Local energies for the Bose–Hubbard model on a sawtooth ring of three triangles

The bonds ⟨ij⟩ are 1–2, 1–3, 1–5, 1–6, 2–3, 3–4, 3–5, 4–5, 5–6. N bosons have H = −Σ t(bᵢ†bⱼ + bⱼ†bᵢ) + Σ U nᵢ(nᵢ − 1)/2. Enclose the lowest eigenvalue E₀ for
  (a) N = 2; t = 3; U = 2
  (b) N = 2; t = 1; U = 4 on sites 1, 3, 5 and 2 elsewhere
  (c) N = 2; t = 3 on 1–3, 1–5, 3–5 and 2 elsewhere; U = 6

Bounds are rounded outwards (lower ones down, upper ones up). Percentages come from the rounded numbers as printed.

(a) Use the symmetric wavefunction ψ of the N positions, labelled by the sites' occupations. A hop from a site with n bosons then carries a factor n. No off-diagonal element is positive, so by Perron–Frobenius some ground state is nonnegative and has every symmetry. Up to the site permutations (1 3 5)(2 4 6) and (1 3)(4 6), the amplitudes (with their weights) are ψ₁ on 200000 (3), ψ₂ on 110000 (12), ψ₃ on 101000 (6), ψ₄ on 100100 (6), ψ₅ on 020000 (3), ψ₆ on 010100 (6). The weight w counts the configurations that share an amplitude, times N!/Π nᵢ!. H is symmetric for the squared norm Σ wψ², and ⟨H⟩ = Σ wψ(Hψ)/Σ wψ². On the amplitudes, H acts as
  (Hψ)₁ = 2ψ₁ − 12ψ₂ − 12ψ₃
  (Hψ)₂ = −3ψ₁ − 3ψ₂ − 3ψ₃ − 3ψ₄ − 3ψ₅ − 3ψ₆
  (Hψ)₃ = −6ψ₁ − 6ψ₂ − 6ψ₃ − 6ψ₄
  (Hψ)₄ = −6ψ₂ − 6ψ₃ − 6ψ₆
  (Hψ)₅ = −12ψ₂ + 2ψ₅
  (Hψ)₆ = −6ψ₂ − 6ψ₄
The row sums are −22, −18, −24, −18, −10, −12, so E₀ ≥ −24 (Gershgorin).

For any positive ψ, the lowest level is a weighted average of the entry-by-entry ratios Hψ/ψ, as the overlap of ψ with that nonnegative ground state shows. So the least ratio is a lower bound (Barta), while ⟨H⟩ is an upper bound. ψ = (5, 3, 5, 3, 2, 2) gives Hψ = (−86, −60, −96, −60, −32, −36), with ratios −17.2, −20, −19.2, −20, −16, −18. The least gives E₀ ≥ −20, and ⟨H⟩ = (−1290 − 2160 − 2880 − 1080 − 192 − 432)/(75 + 108 + 150 + 54 + 12 + 24) = −2678/141 ≤ −18.9929.

ψ = (13, 9, 14, 9, 6, 6) gives Hψ = (−250, −171, −270, −174, −96, −108), with ratios of about −19.23, −19, −19.29, −19.33, −16, −18. The least gives E₀ ≥ −58/3 ≥ −19.3334, and ⟨H⟩ = (−9750 − 18468 − 22680 − 9396 − 1728 − 3888)/(507 + 972 + 1176 + 486 + 108 + 216) = −4394/231 ≤ −19.0216.

ψ = (66, 44, 71, 45, 26, 28) gives Hψ = (−1248, −840, −1356, −858, −476, −534), with ratios of about −18.91, −19.09, −19.10, −19.07, −18.31, −19.07. The least gives E₀ ≥ −1356/71 ≥ −19.0986, and ⟨H⟩ = (−247104 − 443520 − 577656 − 231660 − 37128 − 89712)/(13068 + 23232 + 30246 + 12150 + 2028 + 4704) ≤ −19.0427.

Hence −19.0986 ≤ E₀ ≤ −19.0427, a gap of 0.29% of the trial energy's depth below the best unsymmetrized configuration (at 0). Numerically (uncertified) E₀ ≈ −19.0435, so the lower bound has 99% of the slack.

(b) Now
  (Hψ)₁ = 4ψ₁ − 4ψ₂ − 4ψ₃
  (Hψ)₂ = −ψ₁ − ψ₂ − ψ₃ − ψ₄ − ψ₅ − ψ₆
  (Hψ)₃ = −2ψ₁ − 2ψ₂ − 2ψ₃ − 2ψ₄
  (Hψ)₄ = −2ψ₂ − 2ψ₃ − 2ψ₆
  (Hψ)₅ = −4ψ₂ + 2ψ₅
  (Hψ)₆ = −2ψ₂ − 2ψ₄
The row sums are −4, −6, −8, −6, −2, −4, so E₀ ≥ −8.

ψ = (4, 4, 6, 5, 2, 3) gives Hψ = (−24, −24, −38, −26, −12, −18), with ratios of about −6, −6, −6.33, −5.2, −6, −6. The least gives E₀ ≥ −19/3 ≥ −6.3334, and ⟨H⟩ = (−288 − 1152 − 1368 − 780 − 72 − 324)/(48 + 192 + 216 + 150 + 12 + 54) = −83/14 ≤ −5.9285.

ψ = (11, 10, 16, 11, 5, 7) gives Hψ = (−60, −60, −96, −66, −30, −42), with ratios of about −5.45, −6, −6, −6, −6, −6. The least gives E₀ ≥ −6, and ⟨H⟩ = (−1980 − 7200 − 9216 − 4356 − 450 − 1764)/(363 + 1200 + 1536 + 726 + 75 + 294) = −1387/233 ≤ −5.9527.

ψ = (50, 48, 76, 53, 25, 34) gives Hψ = (−296, −286, −454, −316, −142, −202), with ratios of about −5.92, −5.96, −5.97, −5.96, −5.68, −5.94. The least gives E₀ ≥ −227/38 ≥ −5.9737, and ⟨H⟩ = (−44400 − 164736 − 207024 − 100488 − 10650 − 41208)/(7500 + 27648 + 34656 + 16854 + 1875 + 6936) ≤ −5.9548.

Hence −5.9737 ≤ E₀ ≤ −5.9548, a gap of 0.32% of the trial energy's depth below the best unsymmetrized configuration (at 0). Numerically E₀ ≈ −5.9551, so the lower bound has 98% of the slack.

(c) Now
  (Hψ)₁ = 6ψ₁ − 8ψ₂ − 12ψ₃
  (Hψ)₂ = −2ψ₁ − 3ψ₂ − 2ψ₃ − 3ψ₄ − 2ψ₅ − 2ψ₆
  (Hψ)₃ = −6ψ₁ − 4ψ₂ − 6ψ₃ − 4ψ₄
  (Hψ)₄ = −6ψ₂ − 4ψ₃ − 4ψ₆
  (Hψ)₅ = −8ψ₂ + 6ψ₅
  (Hψ)₆ = −4ψ₂ − 4ψ₄
The row sums are −14, −14, −20, −14, −2, −8, so E₀ ≥ −20.

ψ = (4, 3, 5, 3, 2, 2) gives Hψ = (−60, −44, −78, −46, −12, −24), with ratios of about −15, −14.67, −15.6, −15.33, −6, −12. The least gives E₀ ≥ −78/5 = −15.6, and ⟨H⟩ = (−720 − 1584 − 2340 − 828 − 72 − 288)/(48 + 108 + 150 + 54 + 12 + 24) = −162/11 ≤ −14.7272.

ψ = (15, 10, 19, 11, 4, 6) gives Hψ = (−218, −151, −288, −160, −56, −84), with ratios of about −14.53, −15.1, −15.16, −14.55, −14, −14. The least gives E₀ ≥ −288/19 ≥ −15.1579, and ⟨H⟩ = (−9810 − 18120 − 32832 − 10560 − 672 − 3024)/(675 + 1200 + 2166 + 726 + 48 + 216) ≤ −14.9111.

ψ = (61, 41, 79, 44, 16, 23) gives Hψ = (−910, −613, −1180, −654, −232, −340), with ratios of about −14.92, −14.95, −14.94, −14.86, −14.5, −14.78. The least gives E₀ ≥ −613/41 ≥ −14.9513, and ⟨H⟩ = (−166530 − 301596 − 559320 − 172656 − 11136 − 46920)/(11163 + 20172 + 37446 + 11616 + 768 + 3174) ≤ −14.9178.

Hence −14.9513 ≤ E₀ ≤ −14.9178, a gap of 0.22% of the trial energy's depth below the best unsymmetrized configuration (at 0). Numerically E₀ ≈ −14.9180, so the lower bound has over 99% of the slack.